Free energy of a sixteen-vertex model on the square lattice

Each edge of the infinite square lattice is empty (0) or carries a bond (1). A vertex has Boltzmann weight 1 with no bond; 3 with one bond or three bonds; 2 with two bonds in line or four bonds; and is otherwise forbidden. Bound κ = lim Z^(1/N), where Z sums these weights on a rectangle of N vertices, with the outgoing edges free. The free energy per vertex is −kT ln κ.

Bounds are rounded outwards (lower ones down, upper ones up). Gaps and percentages come from the printed numbers.

Let λₙ and μₙ be the growth factors of Z per row on an open strip and on a cylinder, with rows of n vertices. Building Z column by column instead uses a matrix S that is symmetric, because the weights are mirror symmetric. Rayleigh's principle for S, with half of a strip as trial vector, gives κ^(n−m) ≥ λₙ/λₘ for even m < n, and tr Sⁿ gives κⁿ ≤ μₙ for even n (Calkin–Wilf).

Each growth factor is the top eigenvalue of a transfer matrix T, in which a row stands for the n edges that lead to the next. Rows equivalent under spatial symmetry form one class. Entry (i, j) sums the weights of all rows of class j that can follow one of class i. Rows that are forbidden, or that nothing can follow, are left out.

With no vertices a row is one free edge, so λ₀ = 2.
Strip of 1, on 0, 1: T = [9 6; 6 10], so λ₁ = (19 + √145)/2 ≈ 15.521.
Strip of 2, on 00, 01, 11: T = [41 54 18; 27 63 30; 18 60 50] maps (11, 12, 13) to (1333, 1443, 1568), so 1443/12 ≤ λ₂ ≤ 1333/11. Numerically, λ₂ ≈ 120.55.
Cylinder of 2, joined both ways round, on 00, 01, 11: T = [23 18 18; 9 42 12; 18 24 26] has the characteristic factor x³ − 91x² + 1882x − 8448, so μ₂ ≈ 63.429.
Strip of 3, on 000, 001, 010, 011, 101, 111: T = [186 246 123 162 81 54; 123 286 81 189 135 90; 123 162 202 270 54 90; 81 189 135 315 90 150; 81 270 54 180 225 150; 54 180 90 300 150 250] maps (11, 12, 12, 13, 13, 14) to (10389, 11229, 11193, 12144, 12144, 13184), so 11193/12 ≤ λ₃ ≤ 10389/11. Numerically, λ₃ ≈ 936.55.
Cylinder of 3, on 000, 001, 011, 111: T = [90 207 81 54; 69 154 198 36; 27 198 183 78; 54 108 234 124] maps (12, 13, 14, 15) to (5715, 6142, 6630, 7188), so 6142/13 ≤ μ₃ ≤ 7188/15. Numerically, μ₃ ≈ 474.33.
Strip of 4, on 0000, 0001, 0010, 0011, 0101, 0110, 0111, 1001, 1011, 1111: T = [845 1116 1116 738 738 369 486 369 486 162; 558 1299 738 858 858 243 567 615 810 270; 558 738 1290 858 849 606 810 243 567 270; 369 858 858 1187 810 405 945 405 945 450; 369 858 849 810 1172 405 945 405 945 450; 369 486 1212 810 810 1013 1350 162 540 450; 243 567 810 945 945 675 1575 270 900 750; 369 1230 486 810 810 162 540 1025 1350 450; 243 810 567 945 945 270 900 675 1575 750; 162 540 540 900 900 450 1500 450 1500 1250] maps (11, 12, 12, 13, 13, 13, 14, 13, 14, 15) to (80899, 87372, 87030, 94352, 94049, 93980, 101952, 94352, 101952, 110592), so 93980/13 ≤ λ₄ ≤ 110592/15. Numerically, λ₄ ≈ 7276.1.
Cylinder of 4, on 0000, 0001, 0011, 0101, 0111, 1111: T = [431 1080 828 414 324 162; 270 1089 762 381 810 108; 207 762 1109 432 882 234; 207 762 864 668 882 234; 81 810 882 441 1266 372; 162 432 936 468 1488 626] maps (39, 42, 45, 45, 49, 53) to (142521, 153117, 165042, 164637, 178464, 193732), so 178464/49 ≤ μ₄ ≤ 165042/45. Numerically, μ₄ ≈ 3652.8.

Each eigenvalue lies between a Rayleigh quotient and the largest ratio (Tv)ᵢ/vᵢ of a positive vector (Collatz–Wielandt), and what follows uses those enclosures unrounded, or the exact values. The table skips some odd n, takes the best m, and gives the least gap so far in ln κ over the estimated entropy, Δ ≈ 1.06 per vertex.
n | m | κ ≥ | κ ≤ | gap/Δ | time
1 | 0 | 7.7603 | – | – | <0.01 s
2 | 0 | 7.7637 | 7.9643 | 2.4% | <0.01 s
3 | 2 | 7.7687 | – | 2.3% | <0.01 s
4 | 2 | 7.7689 | 7.7743 | 0.066% | <0.01 s
5 | 4 | 7.7691 | – | 0.063% | <0.01 s
6 | 4 | 7.76919 | 7.76939 | 0.0024% | <0.01 s
8 | 6 | 7.7692128 | 7.7692201 | 8.9×10⁻⁵% | <0.01 s
10 | 8 | 7.76921355 | 7.76921387 | 3.9×10⁻⁶% | 0.01 s
12 | 10 | 7.769213594 | 7.769213608 | 1.7×10⁻⁷% | 0.06 s

In ln κ, the row n = 4 lies 0.0038% of Δ below the best lower bound and 0.062% above the best upper one, whereas the naive λ₄^(1/4) = 9.236 lies 16% above the upper.

Altogether 2.0501689487 ≤ ln κ ≤ 2.0501689506. Averaging each vertex weight independently, like Pauling, gives κ ≈ 4 × 31/16 = 7.7500, whose logarithm lies 0.23% of Δ below the lower bound.